Rydberg blockade on a 14-site patch of the square lattice, at detuning Δ = 2

14 atoms sit on a square grid of spacing 1 (dots are empty):
  .  1  .
  2  3  4
  5  6  7
  8  9 10
 11 12 13
  . 14  .
A radius of 1.2 blockades 19 pairs: 1–3, 2–3, 2–5, 3–4, 3–6, 4–7, 5–6, 5–8, 6–7, 6–9, 7–10, 8–9, 8–11, 9–10, 9–12, 10–13, 11–12, 12–13, 12–14. No such pair may be doubly excited. In units of half the Rabi frequency, H = −Σ σˣᵢ − Δk on the allowed configurations, where k counts excited atoms and Δ = 2. Bound the lowest energy E₀.

Bounds, including those on Hψ/ψ, ⟨k⟩ and the cliques' levels, are rounded outwards (lower ones down, upper ones up). Widths come from the printed bounds.

Keeping the blockade only inside the cliques {1,3}, {2,5}, {4,7}, {6,9}, {8,11}, {10,13}, {12,14} enlarges the space, which can only lower the energy. Each clique is then a superatom whose drive grows as √size, with lowest level −(2 + √(4 + 4×2))/2 > −2.733, so E₀ ≥ −7×2.733 = −19.131.

Off-diagonal elements are ≤ 0, so E₀ ≥ min Hψ/ψ for any ψ > 0 (Barta). The N(k) configurations with k excitations leave at most F(k) atoms free to be excited. Take ψ = 1.36ᵏ. Then Hψ/ψ (last column) is lowest for an excited set that leaves the most free:
k | N | such a set | its free atoms | F | −k/1.36 − 2k − 1.36F ≥
0 | 1 | {} | {1…14} | 14 | −19.04
1 | 14 | {1} | {2,4…14} | 12 | −19.06
2 | 72 | {1,2} | {4,6…14} | 10 | −19.08
3 | 176 | {1,2,4} | {6,8…14} | 8 | −19.09
4 | 225 | {1,2,4,6} | {8,10…14} | 6 | −19.11
5 | 158 | {1,2,4,6,8} | {10,12,13,14} | 4 | −19.12
6 | 61 | {1,2,4,6,8,10} | {12,14} | 2 | −19.14
7 | 10 | {1,2,4,6,8,10,12} | {} | 0 | −19.15
So this ψ gives E₀ ≥ −19.15. From above, ψ = 2.1ᵏ weights the rows by N×4.41ᵏ ≈ 1, 61.7, 1400, 15,095, 85,101, 263,542, 448,705, 324,392. The unrounded weights give ⟨k⟩ ≥ 5.858, so E₀ ≤ −(2 + 2/2.1)⟨k⟩ ≤ −17.29.

Now let ψ be any function of k. Barta gives E₀ ≥ −19.13 if every ratio r(k) = ψ(k+1)/ψ(k) has F(k)r(k) ≤ 19.13 − 2k − k/r(k−1). Rounding each down:
  r(0) = 19.13/14 → 1.366
  r(1) = (19.13 − 2 − 1/1.366)/12 → 1.366
  r(2) = (19.13 − 4 − 2/1.366)/10 → 1.366
  r(3) = (19.13 − 6 − 3/1.366)/8 → 1.366
  r(4) = (19.13 − 8 − 4/1.366)/6 → 1.366
  r(5) = (19.13 − 10 − 5/1.366)/4 → 1.367
  r(6) = (19.13 − 12 − 6/1.367)/2 → 1.37
and finally 19.13 − 14 − 7/1.37 ≈ 0.021 ≥ 0. This is a tridiagonal eigenproblem with squared off-diagonals (k+1)F(k) = 14, 24, 30, 32, 30, 24, 14. Rayleigh's upper bound replaces F(k) by its mean (k+1)N(k+1)/N(k), giving 14, 2²×72/14 ≈ 20.6, 3²×176/72 ≈ 22.0, 4²×225/176 ≈ 20.5, 5²×158/225 ≈ 17.6, 6²×61/158 ≈ 13.9, 7²×10/61 ≈ 8.03.

Barta's and Rayleigh's bounds, each optimized separately, with parameters counted after symmetry and widths relative to the 3.7446 that driving provably gains below −14:
  ψ(k), from the two tridiagonal eigenvalues (7 parameters): [−19.1244, −17.3023], 49%
  a factor per excited atom (5 parameters): [−19.1244, −17.6188], 40%
  × a function of k (11 parameters): [−18.8865, −17.6206], 34%
  × a factor per free atom (15 parameters): [−18.1714, −17.7242], 12%
  × pair factors at distance 2 in the blockade graph (23 parameters): [−17.9361, −17.7319], 5.5%
  eigenvector (all 717 configurations): [−17.7447, −17.7446]

Elsewhere ψ(k) gives [−3.15, −2.94] at Δ = −4, [−9.90, −8.18] at Δ = 0 and [−140.70, −140.40] at Δ = 20. For large Δ the ends approach −7Δ − 14/Δ and −7Δ − 8.03/Δ.